# Onsager's bound, improved by the squares of the random-phase approximation: the π electrons of azete with its C4–H7 bond stretched to 1.80 Å

Azete (C₃H₃N, SMILES C1=CN=C1, with its heavy atoms numbered from the left), with its C4–H7 bond stretched from 1.08 to 1.80 Å. Bond lengths in Å: C1–C2 1.33; N–C4 1.27. We keep 4 electrons in 4 localized RHF/cc-pVDZ orbitals, and freeze the other 24. Filled in the mean field: 1 = π(N–C4), 2 = π(C1–C2). Empty: 3 = π*(C1–C2), 4 = π*(N–C4).

H = Σ h_pq E_pq + ½ Σ (pq|rs) (E_pq E_rs − δ_qr E_ps), where E_pq = a†_p↑ a_q↑ + a†_p↓ a_q↓. It is defined by these rounded integrals, in millihartree, with h_pq = h_qp and (pq|rs) = (qp|rs) = (rs|pq). Any others are zero.
h11 = −1520, h22 = −1424, h33 = −1120, h44 = −1170, h12 = −110, h13 = −1, h14 = −47, h23 = 13, h24 = 10, h34 = 87
(11|11) = 522, (11|22) = 274, (11|33) = 275, (11|44) = 504, (22|22) = 463, (22|33) = 469, (22|44) = 273, (33|33) = 506, (33|44) = 274, (44|44) = 539
(12|12) = 3, (13|13) = 2, (14|14) = 150, (23|23) = 138, (24|24) = 4, (34|34) = 3
(11|12) = 6, (11|13) = 13, (11|14) = 55, (11|23) = −11, (11|24) = −16, (11|34) = 8, (22|12) = 1, (22|13) = −8, (22|14) = −5, (22|23) = 10, (22|24) = 14, (22|34) = 3, (33|13) = −9, (33|14) = 2, (33|23) = −13, (33|24) = 16, (33|34) = 2, (44|12) = 8, (44|13) = 13, (44|14) = −5, (44|23) = 4, (44|24) = −19, (44|34) = 7
(12|14) = −8, (12|23) = −4, (12|24) = −1, (12|34) = −2, (13|14) = 6, (13|23) = −3, (13|24) = −2, (14|23) = −29, (14|24) = 2, (14|34) = 8, (23|34) = 11

Proved bounds are rounded outwards, the gaps between them come from the printed numbers, and a number after “at most” is rounded up. Means, estimates and other approximate numbers below are rounded one at a time, so a list of them can miss its exact total in the last digit, and one that shows as zero may just be small. The bounds and gains that are used to compare choices come from unrounded coefficients, so a proof with rounded ones can differ from them. Choices that are combined are tuned again together, so their gains do not simply add.

The aim is to bound the lowest energy E of 4 electrons from below, by writing H as nonnegative operators plus a one-electron operator. Write E12 for E_pq with p = 1 and q = 2, n1 = E11, T12 = E12 + E21 and |A|² = A†A.

## The repulsion as a sum of squares

Measure the densities from their mean-field values: δn1 = n1 − 2, δn2 = n2 − 2, δn3 = n3 and δn4 = n4. Let X_pq be δn_p for p = q and T_pq for p < q, and W = ½ Σ (pq|rs) X_pq X_rs, summed over p ≤ q and r ≤ s. Then H − W = Σ h_pq E_pq + J − S. Here J is the mean field's Hartree potential less its Hartree energy, and S = ½ Σ (pr|rq) E_pq is the self-interaction:
J = −3066 + 1592 n1 + 1474 n2 + 1488 n3 + 1554 n4 + 14 T12 + 10 T13 + 100 T14 − 2 T23 − 4 T24 + 22 T34
S = 338.5 n1 + 304 n2 + 324.5 n3 + 348 n4 + 3 T12 + 4 T13 + 24.5 T14 − 1.5 T23 − T24 + 7.5 T34

Completing the square in each X in turn (a Cholesky factorization) writes W as a sum of squares of Hermitian operators, whose weights are all positive: δn1 261, δn2 160, δn3 15, δn4 26, T12 1.4, T13 0.46, T14 25, T23 47, T24 0.53, T34 0.14. Dropping W, as Onsager did, leaves
H ≥ −3066 − 266.5 n1 − 254 n2 + 43.5 n3 + 36 n4 − 99 T12 + 5 T13 + 28.5 T14 + 12.5 T23 + 7 T24 + 101.5 T34
A one-electron operator is least when the lowest eigenvectors of its matrix are filled with two electrons each. Its eigenvalues, rounded down, are −361.2, −163.2, −59.5 and 142.8, so E ≥ −3066 − 2·361.2 − 2·163.2 = −4114.8. Here and below, weights and slacks are shown rounded, but the weights' signs and the bounds on the eigenvalues were checked in exact arithmetic.

## A trial state

H is small enough to diagonalize numerically, so we use the ground state and its energy to choose a short trial state, allowing up to seven configurations and 26 determinants in all. For an upper bound, mix these configurations, where |↑↓20⟩ means a†_1↑ a†_2↓ a†_3↑ a†_3↓ acting on the vacuum, and so on:
φ1 = |2200⟩
φ2 = |0202⟩
φ3 = |2020⟩
φ4 = |0022⟩
φ5 = |↑↓20⟩ − |↓↑20⟩
φ6 = |20↑↓⟩ − |20↓↑⟩
φ7 = |↑↓02⟩ − |↓↑02⟩
The determinant |2200⟩ has the energy −2·1520 − 2·1424 + 522 + 463 + 4·274 − 2·3 = −3813. By the Slater–Condon rules, the lower triangle of ⟨φi|H + 3813|φj⟩ is
φ1: 0
φ2: 150, 711
φ3: 138, 0, 657
φ4: 0, 138, 150, 1368
φ5: 6, 0, −202, 4, 1520
φ6: 0, 0, 198, −12, −4, 1376
φ7: −4, −190, 0, −6, 6, 50, 1490
Take ψ = 100 φ1 − 21 φ2 − 22 φ3 + 4 φ4 − 3 φ5 + 3 φ6 − 2 φ7. Then ⟨ψ|H + 3813|ψ⟩ = −672837 and ⟨ψ|ψ⟩ = 10985, so E ≤ −3813 − 672837/10985 ≤ −3874.2.

## Where the slack is

Dropping W treats every X as if it could stay at zero. But in |2200⟩ a transition density T_ia, from an orbital i to an emptier orbital a, has ⟨T_ia²⟩ = n_i − n_a, so the loss should be near ½ Σ (n_i − n_a)(ia|ia) = 2 + 150 + 138 + 4 = 294. The bounds are in fact about 240.6 apart, of which ⟨W⟩ in ψ is 184.4, and 56.1 is the one-electron operator's mean in ψ above its minimum. Rounding accounts for the remaining 0.1.

## Squares that nearly vanish on the ground state

The de-excitation E_ia gives zero on the mean-field state, so a square built around it wastes little. With a little T_ia added, w E_ia + c T_ia = (w + c) E_ia + c E_ai has the form of an annihilation operator of the random-phase approximation. For any C = Σ c_pq X_pq and w > 0,
|w E_ia + C|²/w = w E_ai E_ia + ½ (T_ia C + C T_ia) + C²/w + ½ [E_ai − E_ia, C].
The two middle terms come out of W. The commutator is a one-electron operator, by [E_pq, E_rs] = δ_qr E_ps − δ_ps E_rq. The first term has to be paid for by the gap between the two orbitals' levels, which are the coefficients of n_i and n_a in the bound on H above. The operator E_ai E_ia is at most 2, and vanishes if a is empty or i is full, so for any split w = u + v with u, v ≥ 0,
2u (2 − n_i) + 2v n_a − w E_ai E_ia ≥ 0.
Subtracting this from H raises level i by 2u and lowers level a by 2v. For an estimate take C = c T_ia alone. It uses up the term ½ K T_ia² of W, where K = (ia|ia), when c + c²/w = K/2, and its commutator c (n_a − n_i) then gains c for each electron that i has more than a. The levels meet when 2w + 2c reaches their gap Δ, which gives c = KΔ/(2K + 2Δ).

| excitation i → a | K | Δ | c | w | estimated gain |
| --- | --- | --- | --- | --- | --- |
| 1 → 3 | 2 | 310 | 1 | 154 | 2 |
| 1 → 4 | 150 | 302.5 | 50 | 101 | 100 |
| 2 → 3 | 138 | 297.5 | 47 | 102 | 94 |
| 2 → 4 | 4 | 290 | 2 | 143 | 4 |

Excitations that share an orbital have to share its distance from the Fermi level, so begin with the best set that share none, leaving out any that gains under a tenth as much as the largest. That is 1 → 4 and 2 → 3, for an estimated gain of 194. Once T_ia² is used up, W can stay positive only if its other terms with T_ia go too. So each further X_pq enters C with about (ia|pq)/(1 + 2c/w), less whatever any other squares already take of that coupling. Since all the levels have to fit around one Fermi level, we take w and its split into u and v from a numerical optimization of every coefficient, and then tune them to suit this rule for C.

For 1 → 4 take u = 12 and v = 9:
48 − 24 n1 + 18 n4 − 21 E41E14 ≥ 0
|21 E14 + C14|²/21 ≥ 0, with C14 = 30.3 T14 + 14 δn1 − 1.1 δn2 + 0.2 δn3 − 1.2 δn4 − 2.2 T12 + 1.5 T13 − 3.9 T23 + 0.5 T24 + 2.3 T34
½ [E41 − E14, C14] = −30.3 n1 + 30.3 n4 − 0.25 T12 − 1.15 T13 + 7.6 T14 − 1.1 T24 + 0.75 T34

For 2 → 3 take u = 8 and v = 11:
32 − 16 n2 + 22 n3 − 19 E32E23 ≥ 0
|19 E23 + C23|²/19 ≥ 0, with C23 = 27.7 T23 − 1.5 δn1 + 2.5 δn2 − 3.3 δn3 + 0.9 δn4 − 1.2 T12 − 0.6 T13 − 3.5 T14 + 3 T34
½ [E32 − E23, C23] = −27.7 n2 + 27.7 n3 + 0.3 T12 − 0.6 T13 + 2.9 T23 − 1.5 T24

Subtract all these nonnegative operators from H. An exact Cholesky factorization confirms that what remains of W is still a sum of squares. Its terms in the T_ia² are roughly
0.87 T13² + 0.34 T14² + 0.19 T23² + 2.0 T24²
Dropping it leaves
H ≥ −3146 − 212.2 n1 − 210.3 n2 − 6.2 n3 − 12.3 n4 − 99.05 T12 + 6.75 T13 + 20.9 T14 + 9.6 T23 + 9.6 T24 + 100.75 T34
Its eigenvalues, rounded down, are −312, −118.3, −103.9 and 92.9, so E ≥ −3146 − 2·312 − 2·118.3 = −4006.6.

The lower bound is at most 132.4 below the upper bound. Evaluating each nonnegative part in ψ shows where that slack lies.

| part | slack |
| --- | --- |
| the bound on E41E14 | 1.8 |
| the square for 1 → 4 | 38.3 |
| the bound on E32E23 | 1.9 |
| the square for 2 → 3 | 32.1 |
| what remains of W | 12.1 |
| the one-electron part | 46.1 |
| rounding of the total and of the rows above | 0.1 |

## What to add next

- A square for another excitation takes its exchange integral out of W, but competes for the same gaps.
- The bound on E_ai E_ia is loose when both electrons have moved from i to a. Squares of pair operators can put that slack to use. A plain square leaves a loss of K − 2c = K²/(K + Δ), which is roughly twice the pair's true correlation energy, so they should win back about half of that.
- Any sum q of the δn is an integer, so q(q + 1) ≥ 0 and q(q − 1) ≥ 0. Subtracting a multiple of the first spends some of W to lower those orbitals' levels, and of the second to raise them, which can leave more room for u and v.
- A leftover term in T_ia lets the one-electron part mix i and a without paying any repulsion. Centring the squares on another density adds that density's potential, which can cancel the term.

With every coefficient optimized numerically, the inequalities used so far would give about −4004.4. The table has a selection of candidates. The last column is how much each candidate would add to that, optimized in the same way (computed, not proved).

| candidate | evidence | gain |
| --- | --- | --- |
| a square for 1 → 3 | what remains of W's T13² term is 2 in ψ, and level 3 is now 206 above level 1 | 6.0 |
| a square for 2 → 4 | what remains of W's T24² term is 4 in ψ, and level 4 is now 198 above level 2 | 5.5 |
| pair squares for 1 → 4 | ½ K²/(K + Δ) ≈ 24.9 | 13.5 |
| pair squares for 2 → 3 | ½ K²/(K + Δ) ≈ 21.9 | 11.0 |
| an upward shift of levels 1 and 4 | now at −212 and −12 | 0.0 |
| a downward shift of levels 2 and 3 | now at −210 and −6 | 0.0 |
| new centres | T14 has the coefficient 21, and level 4 is now 200 above level 1 | 19.7 |

Go through the best candidates in order of gain, keeping each that still adds enough to those already kept, up to three now and two more in a second and last round. What counts as enough is set afresh in each round, from its best gain and the distance to the upper bound. Take new centres, pair squares for 1 → 4 and pair squares for 2 → 3, for a bound of about −3963.9.

After that the others would add: a square for 1 → 3, 1.7; a square for 2 → 4, 2.4; an upward shift of levels 1 and 4, 0.0; a downward shift of levels 2 and 3, 0.0. None of these is much more than a tenth of the distance to the upper bound, so stop there.

## The improved proof

Start again from Onsager's form of H, with new weights and with operators D in place of the C. The weights are found as before, and the D follow the same rule as the C. With that rule and the rounding, the proof can fall short of the optimized bound.

With the pair operator P_p = a_p↓ a_p↑, the bound on E_ai E_ia still holds after subtracting 2u |P_i†|² + 2v |P_a|². Put in their place 2u |P_i† + t P_a†|² + 2v |P_a + t P_i|², which nearly vanish if −t is near the amplitude for moving the pair from i to a. Since 2 (P_a†P_i + P_i†P_a) = T_ia² − 2 E_ai E_ia + n_a − n_i, 2|P_i|² ≤ n_i and 2|P_a†|² ≤ 2 − n_a, that gives
2u (2 − n_i) + 2v n_a + ½ s (T_ia² + n_a − n_i) + u t² (2 − n_a) + v t² n_i − w E_ai E_ia ≥ 0,
where s = 2 (u + v) t and w = u + v + s. We round u t² and v t² up.

For 1 → 4 take u = 11, v = 8 and s = 18, so that t ≈ 0.47:
49 − 29.2 n1 + 22.5 n4 + 9 T14² − 37 E41E14 ≥ 0
|37 E14 + D14|²/37 ≥ 0, with D14 = 33.9 T14 + 19.2 δn1 − 1.4 δn2 + 0.2 δn3 − 1.6 δn4 − 3 T12 + 2 T13 − 5.3 T23 + 0.7 T24 + 3.2 T34
½ [E41 − E14, D14] = −33.9 n1 + 33.9 n4 − 0.35 T12 − 1.6 T13 + 10.4 T14 − 1.5 T24 + T34

For 2 → 3 take u = 8, v = 10 and s = 16, so that t ≈ 0.44:
35.2 − 22 n2 + 26.4 n3 + 8 T23² − 34 E32E23 ≥ 0
|34 E23 + D23|²/34 ≥ 0, with D23 = 31.2 T23 − 1.9 δn1 + 3.4 δn2 − 4.5 δn3 + 1.2 δn4 − 1.7 T12 − 0.8 T13 − 4.9 T14 + 0.1 T24 + 4.2 T34
½ [E32 − E23, D23] = −31.2 n2 + 31.2 n3 + 0.4 T12 − 0.85 T13 + 3.95 T23 − 2.1 T24 + 0.05 T34

To recentre, replace each X by X − x in the D and in what remains of W, and each E_ia in its square by E_ia − x_ia/2. These squares stay nonnegative, and the commutators don't change. The x are tuned numerically along with the weights, and x_ia tends to have the opposite sign to the leftover coefficient of T_ia:
−0.36 for δn1, −0.36 for δn2, 0.36 for δn3, 0.36 for δn4, 0.64 for T12, −0.32 for T13, 0.16 for T14, 0.14 for T23, −0.26 for T24, −0.7 for T34
The old squares minus the new ones is linear in the X, and joins the one-electron part. It is Σ (pq|rs) x_pq (X_rs − ½ x_rs) + ½ Σ (w − 2s) x_ia (T_ia − ½ x_ia). That comes to
−3.1248 − 0.62 n1 − 0.14 n2 + 8.78 n3 + 13.72 n4 + 2.1 T12 + 0.06 T13 − 12.22 T14 + 2.64 T23 − 1.08 T24 − 1.28 T34

Subtract all these nonnegative operators from H. An exact Cholesky factorization confirms that what remains of W is still a sum of squares. Its terms in the T_ia² are roughly
0.87 T13² + 0.33 T14² + 0.41 T23² + 2.0 T24²
Dropping it leaves
H ≥ −3153.3248 − 204.02 n1 − 200.94 n2 − 5.32 n3 − 6.68 n4 − 96.95 T12 + 7.51 T13 + 5.88 T14 + 11.19 T23 + 9.52 T24 + 99.17 T34
Its eigenvalues, rounded down, are −300.2, −105.6, −105.2 and 93.9, so E ≥ −3153.3248 − 2·300.2 − 2·105.6 = −3964.9248.

The lower bound is at most 90.8 below the upper bound. Evaluating each nonnegative part in ψ shows where that slack lies.

| part | slack |
| --- | --- |
| the bound on E41E14 | 2.7 |
| the square for 1 → 4 | 22.4 |
| the bound on E32E23 | 2.0 |
| the square for 2 → 3 | 17.8 |
| what remains of W | 14.5 |
| the one-electron part | 31.3 |
| rounding of the total and of the rows above | 0.1 |

## Result

So, rounding outwards, −3965.0 ≤ E ≤ −3874.2 is proved for this Hamiltonian. The window is 90.8 millihartree wide, against the 61.2 by which the upper bound lies below the mean-field determinant. Diagonalizing in floating point gives E ≈ −3877.9, which isn't part of the proof.